CH⁶⁺ at a bond length of 0.15: a two-sided bound from Temple's inequality, and the terms that raise the lower bound

An electron moves around two fixed nuclei on the z axis: A, of charge 6, at z = −0.075, and B, of charge 1, at z = 0.075. Its distances are a from A and b from B. E is the ground-state energy. In atomic units, without the constant Coulomb energy between A and B,
  H = −∇²/2 + V, with V = −6/a − 1/b.
The task is to bound E from both sides, without a basis set. Proved bounds are rounded outwards at each step, starting from unrounded values. The window and the final percentages come from the printed energies, and a number after “at most” is rounded up.

The configurations are |a − b| ≤ 0.15 ≤ a + b. Let c = (a² + b² − 0.0225)/(2ab), the cosine of the angle between the directions to A and B. The lowest state is unique and has no nodes, so it is a function of a and b. With Δ = ∇²,
  |∇a|² = 1, |∇b|² = 1, ∇a·∇b = c, Δa = 2/a, Δb = 2/b.

Let E₁ be the next level among states of this form, or the start of their continuum if there is none. On these states (H − E)(H − E₁) ≥ 0, as no level lies between. For a trial state with mean ⟨H⟩ < E₁ and variance σ² = ⟨H²⟩ − ⟨H⟩², that gives
  ⟨H⟩ − σ²/(E₁ − ⟨H⟩) ≤ E ≤ ⟨H⟩ (Temple's inequality).
E₁ may be replaced by a proved lower bound that is still above ⟨H⟩, but not by a variational estimate, which is too high. So first bound E₁ from below.

Give the nuclei shares κ₁ and κ₂ of the kinetic energy, with κ₁ + κ₂ = 1. The two parts are hydrogen-like, with levels −18/(κ₁n²) and −1/(2κ₂n²) for n ≥ 1. At the best split, these add up to −(6/n₁ + 1/n₂)²/2. By Weyl's inequality, n₁ = n₂ = 1 bounds the lowest level, and n₁ = 2, n₂ = 1 the second. This proves E₁ ≥ −8.

That argument ignores how much the two nuclei's lowest orbitals overlap. The Birman–Schwinger principle uses it. Let T = (k² − ∇²)/2. The eigenvalues of T⁻¹(1/a) are 1/(kn) for n ≥ 1, and the largest belongs to the Sturmian exp(−ka). So in the inner product ⟨f|T|g⟩,
  kT⁻¹(6/a + 1/b) ≤ 7/2 + (6Π₁ + Π₂)/2,
where Π₁ and Π₂ project on the two nuclei's Sturmians. Their overlap is O = (1 + w) exp(−w), with w = 0.15k, so the second largest eigenvalue of 6Π₁ + Π₂ is Λ = 3.5 − √(6.25 + 6O²). At most one level lies below −k²/2 if 7/2 + Λ/2 ≤ k. Iterate, working from unrounded values and rounding k up:
  k | O | Λ | 7/2 + Λ/2
  4 | 0.8781 | 0.2021 | 3.6010
  3.61 | 0.8970 | 0.1718 | 3.5859
  3.59 | 0.8979 | 0.1702 | 3.5851
The condition holds at k = 3.59, which proves E₁ ≥ −6.5.

The better of these is E₁ ≥ −6.5. Now take ψ = P exp(−S). For any function g,
  H(g exp(−S)) = (Wg + ∇S·∇g − Δg/2) exp(−S), with W = V + ΔS/2 − |∇S|²/2.
The variance is the mean square of Hψ/ψ − ⟨H⟩, the deviation of the local energy. Each round shows how much of it lies in a few regions, but chooses its term by scanning a fixed list of 19 terms for P and 3 for S. A constant in a denominator is tried at two values, and the better is used. Terms are ranked by the lower bound that they give. The best term, one of the next four, the one with the lowest ⟨H⟩ and a few drawn at random are shortlisted and optimized more thoroughly, and the best of them is kept. A large variational calculation, which is no part of the proof, is done first to set the regions and the constants, to measure gains and to judge when to stop.
The tables below are only computed. Those of the shortlists use unrounded values, and leave out near-ties with the best. For each state that is kept, P is optimized again after S is rounded, and ⟨H⟩ and σ² are enclosed by quadrature with rigorous error bounds.

Start with S = 5.92a + 0.7b and P = 1. The local energy is
  W = −0.08/a − 0.3/b − 17.7682 − 4.144c,
so its mean and variance follow from those of its terms, which are shown rounded:
  term | mean | covariances with the terms so far
  1/a | 6.42841 | 39.77
  1/b | 4.99968 | 5.82, 15.12
  c | 0.726297 | −1.114, −0.834, 0.1196
Then ⟨H⟩ ≈ −22.79215 and σ² ≤ 1.14. Temple's correction is at most 1.14/16.2 ≤ 0.0704, which proves −22.8626 ≤ E ≤ −22.7921.

Round 1. Of four regions, which may overlap, those with the most variance are:
  region | probability | share of σ² | mean deviation there
  a < 0.08 | 8% | 31% | 0.4
  b < 0.1 | 6% | 60% | −0.5
  c < 0.2 | 8% | 47% | 1.4
With S = αa + βb, some shortlisted terms for P have these values of ∇S·∇g − Δg/2:
  g = 1/(1 + a + b): 1/(a(1 + a + b)²) + 1/(b(1 + a + b)²) − α(1 + c)/(1 + a + b)² − β(1 + c)/(1 + a + b)² − 2(1 + c)/(1 + a + b)³
  g = b(a − b)²: −a²/b + 6a + 2b²/a − 9b − 2ac + 4bc + 2αab − 2αb² + βa² − 4βab + 3βb² + αa²c − 4αabc + 3αb²c + 2βabc − 2βb²c
  g = 1/(0.1 + b)²: 2/(b(0.1 + b)³) − 2β/(0.1 + b)³ − 2αc/(0.1 + b)³ − 3/(0.1 + b)⁴
  g = (a − b)²: −2(a − b)/a + 2(a − b)/b + 2(c − 1) + 2α(1 − c)(a − b) + 2β(a − b)(c − 1)
  g = (a − b)⁴: −4(a − b)³/a + 4(a − b)³/b + 12(a − b)²(c − 1) + 4α(1 − c)(a − b)³ + 4β(a − b)³(c − 1)
  g = (a − b)³: −3(a − b)²/a + 3(a − b)²/b + 6(a − b)(c − 1) + 3α(1 − c)(a − b)² + 3β(a − b)²(c − 1)
With all the parameters optimized again for each shortlisted term:
  term | its coefficient | ⟨H⟩ | σ² | lower bound
  1/(1 + a + b) in P | no gain (meaning under about 1% of what is left to gain)
  (a − b)²/(a + b) in P | 0.097 | −22.78969 | 0.394 | −22.8139
  b(a − b)² in P | 3.8 | −22.79403 | 0.632 | −22.8328
  1/(0.1 + b)² in P | 0.00028 | −22.78783 | 0.792 | −22.8365
  (a − b)² in P | 0.77 | −22.79287 | 0.123 | −22.8004
  (a − b)⁴ in P | 17 | −22.79318 | 0.512 | −22.8246
  (a − b)³ in P | −0.85 | −22.79261 | 1.09 | −22.8596
Keep (a − b)² in P, although b(a − b)² in P gives a lower ⟨H⟩. Rounded, S = 5.8a + 0.75b and P = 1 + 0.8(a − b)².
Then ⟨H⟩ ≈ −22.792622 and σ² ≤ 0.129. Temple's correction is at most 0.129/16.2 ≤ 0.00797, which proves −22.80060 ≤ E ≤ −22.79262.

Round 2. Of four regions, which may overlap, those with the most variance are:
  region | probability | share of σ² | mean deviation there
  a < 0.08 | 8% | 20% | −0.34
  a > 0.4 | 11% | 28% | 0.55
  c < 0.2 | 8% | 16% | 0.01
With S = αa + βb, some shortlisted terms for P have these values of ∇S·∇g − Δg/2:
  g = 1/(0.3 + a + b): 1/(a(0.3 + a + b)²) + 1/(b(0.3 + a + b)²) − α(1 + c)/(0.3 + a + b)² − β(1 + c)/(0.3 + a + b)² − 2(1 + c)/(0.3 + a + b)³
  g = b²: −3 + 2βb + 2αbc
  g = 1/(0.5 + b): 1/(b(0.5 + b)²) − β/(0.5 + b)² − αc/(0.5 + b)² − 1/(0.5 + b)³
  g = (a + b)²: −2(a + b)/a − 2(a + b)/b − 2(1 + c) + 2α(1 + c)(a + b) + 2β(1 + c)(a + b)
With all the parameters optimized again for each shortlisted term:
  term | its coefficient | ⟨H⟩ | σ² | lower bound
  1/(0.3 + a + b) in P | −0.019 | −22.796124 | 0.0192 | −22.79730
  b² in P | −0.26 | −22.794515 | 0.0693 | −22.79877
  1/(0.5 + b) in P | −0.058 | −22.795203 | 0.0590 | −22.79882
  (a + b)² in P | −0.082 | −22.794043 | 0.0663 | −22.79811
Keep 1/(0.3 + a + b) in P. Rounded, S = 5.88a + 0.82b and P = 1 + 0.76(a − b)² − 0.019/(0.3 + a + b).
Then ⟨H⟩ ≈ −22.796144 and σ² ≤ 0.0192. Temple's correction is at most 0.0192/16.2 ≤ 0.00119, which proves −22.79734 ≤ E ≤ −22.79614.

Round 3. Of four regions, which may overlap, those with the most variance are:
  region | probability | share of σ² | mean deviation there
  a < 0.08 | 8% | 30% | −0.08
  b < 0.1 | 6% | 55% | 0.17
  c < 0.2 | 8% | 50% | 0.05
With S = αa + βb, some shortlisted terms for P have these values of ∇S·∇g − Δg/2:
  g = 1/(0.1 + b): 1/(b(0.1 + b)²) − β/(0.1 + b)² − αc/(0.1 + b)² − 1/(0.1 + b)³
  g = a(a − b)²: 2a²/b − 9a − b²/a + 6b + 4ac − 2bc + 3αa² − 4αab + αb² − 2βa² + 2βab − 2αa²c + 2αabc + 3βa²c − 4βabc + βb²c
  g = b: −1/b + β + αc
With all the parameters optimized again for each shortlisted term:
  term | its coefficient | ⟨H⟩ | σ² | lower bound
  (a − b)³ in S | −0.66 | −22.79616822 | 9.45×10⁻⁴ | −22.7962262
  1/(0.1 + b) in P | 0.00090 | −22.79614031 | 0.0142 | −22.797012
  a(a − b)² in P | 0.98 | −22.79609825 | 0.00633 | −22.796487
  b in P | 0.42 | −22.79598154 | 0.0165 | −22.796993
  (a − b)³ in P | 0.64 | −22.79616926 | 9.14×10⁻⁴ | −22.7962254
Keep (a − b)³ in P. Rounded, S = 5.893a + 0.802b and P = 1 + 0.794(a − b)² − 0.0188/(0.3 + a + b) + 0.64(a − b)³.
Then ⟨H⟩ ≈ −22.79617394 and σ² ≤ 8.42×10⁻⁴. Temple's correction is at most 8.42×10⁻⁴/16.2 ≤ 5.20×10⁻⁵, which proves −22.7962260 ≤ E ≤ −22.7961739.
The last table's best bound is within the search's tolerance of the large calculation's E, so stop here.

The window is 5.2×10⁻⁵ wide, at most 2.3×10⁻⁶ of the binding energy below the continuum at 0. The large variational calculation gives E ≈ −22.7961963 and E₁ ≤ −6 (computed). So 57% of the window lies below E, and a better bound on E₁ could cut Temple's correction by at most 3%.